Umbrella motion of the arsine cation

Let x measure the pyramidal distortion at As in the arsine cation (SMILES [AsH3+]), as mass-weighted distance from planarity along a relaxed path, in units of 1 √u Å. In cm⁻¹, on the whole line,

H = −16.9 d²/dx² + V, V = −4536x² + 3963x⁴.

V was fitted to CCSD(T)/def2-TZVPP energies for |x| ≤ 1.0 (rms error 50 cm⁻¹); the rounded numbers define H. Bound the lowest even and odd levels, E₀ and E₁, and their difference δ. All claims are about this model, not about experiment.

Bounds, including derived ones and any figure marked "at most", are rounded outwards (lower ones down, upper ones up). Widths, ratios and the percentage come from the printed numbers.

V has minima of −1298.0 at x = ±0.757, with harmonic quantum 783.1. A tangent to V as a function of x² is an oscillator that lies under it:

V ≈ −1305.7 + 13.524x² + 3963(x² − 0.574)².

Dropping the last term gives E₀ ≥ −1291, from −1305.7 + √(16.9·13.524). That falls short of the best upper bound below by 98% of the zero-point energy, 374.8. The tangent at x² = 0.586 gives E₁ ≥ −1233, from −1360.9 + 3√(16.9·108.636).

Bazley and Fox keep part of what was dropped: R² ≥ RPR for any projector P. For that take

V = −6697.47 + 5767.8x² + 3963(x² − 1.3)².

Its oscillator has states |n⟩ at −6697.47 + 312.211(2n + 1), and R = x² − 1.3 has ⟨n|R|n⟩ = 0.02707(2n + 1) − 1.3 and ⟨n + 2|R|n⟩ = 0.02707√((n + 1)(n + 2)). The rest of V is 3963R². With P on the first N states of a given parity, only finitely many levels move. For N = 1, R|0⟩ = −1.273|0⟩ + 0.03828|2⟩, so the even block is

[36.2, −193.1; −193.1, −5130.6],

with lowest eigenvalue at least −5138; the first unmoved even level is −3888. The smaller of the two bounds E₀, and is still below the tangent bound. Upper ends in the table are Ritz values in the same N + 1 states.

N | E₀ | E₁ | δ | width/final δ | time
1 | [−5138, −227] | [−4517, −333] | [−4290, 4805] | 11000 | 7 ms
2 | [−3899, −524] | [−3284, −651] | [−2760, 3248] | 7300 | 7 ms
4 | [−1501, −887] | [−1036, −910] | [−149, 591] | 900 | 10 ms
6 | [−926.8, −923.0] | [−924.3, −922.2] | [−1.3, 4.6] | 7.2 | 9 ms
8 | [−923.174, −923.162] | [−922.360, −922.344] | [0.802, 0.830] | 0.034 | 10 ms
10 | [−923.16402, −923.16382] | [−922.34545, −922.34527] | [0.81837, 0.81875] | 0.00046 | 10 ms
12 | [−923.1638469, −923.1638431] | [−922.3452926, −922.3452892] | [0.8185505, 0.8185577] | 8.8×10⁻⁶ | 20 ms

The two brackets separate at N = 8. At N = 4 the lower bound on E₀ is off by at most 580 and the upper one by at most 37. The last row also gives E₂ in [−278.46733, −278.46724] and E₃ in [−236.38951, −236.38949]. Since E₀ < V(0) = 0, the ground state of the arsine cation dips at planarity; the higher eigenvalues of the last row's matrices show that exactly 4 levels lie below the barrier. The splitting is 24.539 to 24.540 GHz. E₃ − E₂ is 51 times δ. The semiclassical estimate 783.1·exp(−5.622)/√(eπ) = 0.969, with the barrier integral at the harmonic level, is 1.18 times δ.

With the same V and other masses, and R chosen afresh for each:

change | kinetic coefficient | N | E₀ | δ | lower end/0.8185505
D for H throughout | 8.77 | 14 | [−1024.12, −1024.11] | [0.023411, 0.023413] | 0.0286
T for H throughout | 6.07 | 18 | [−1068.91, −1068.90] | [0.0018200, 0.0018201] | 0.00222

Gaps and ratios use the printed bounds unless stated. Intermediate decimals and uncertified values are each rounded from full precision. The final bounds are the row N = 12, and the worked block is the row N = 1.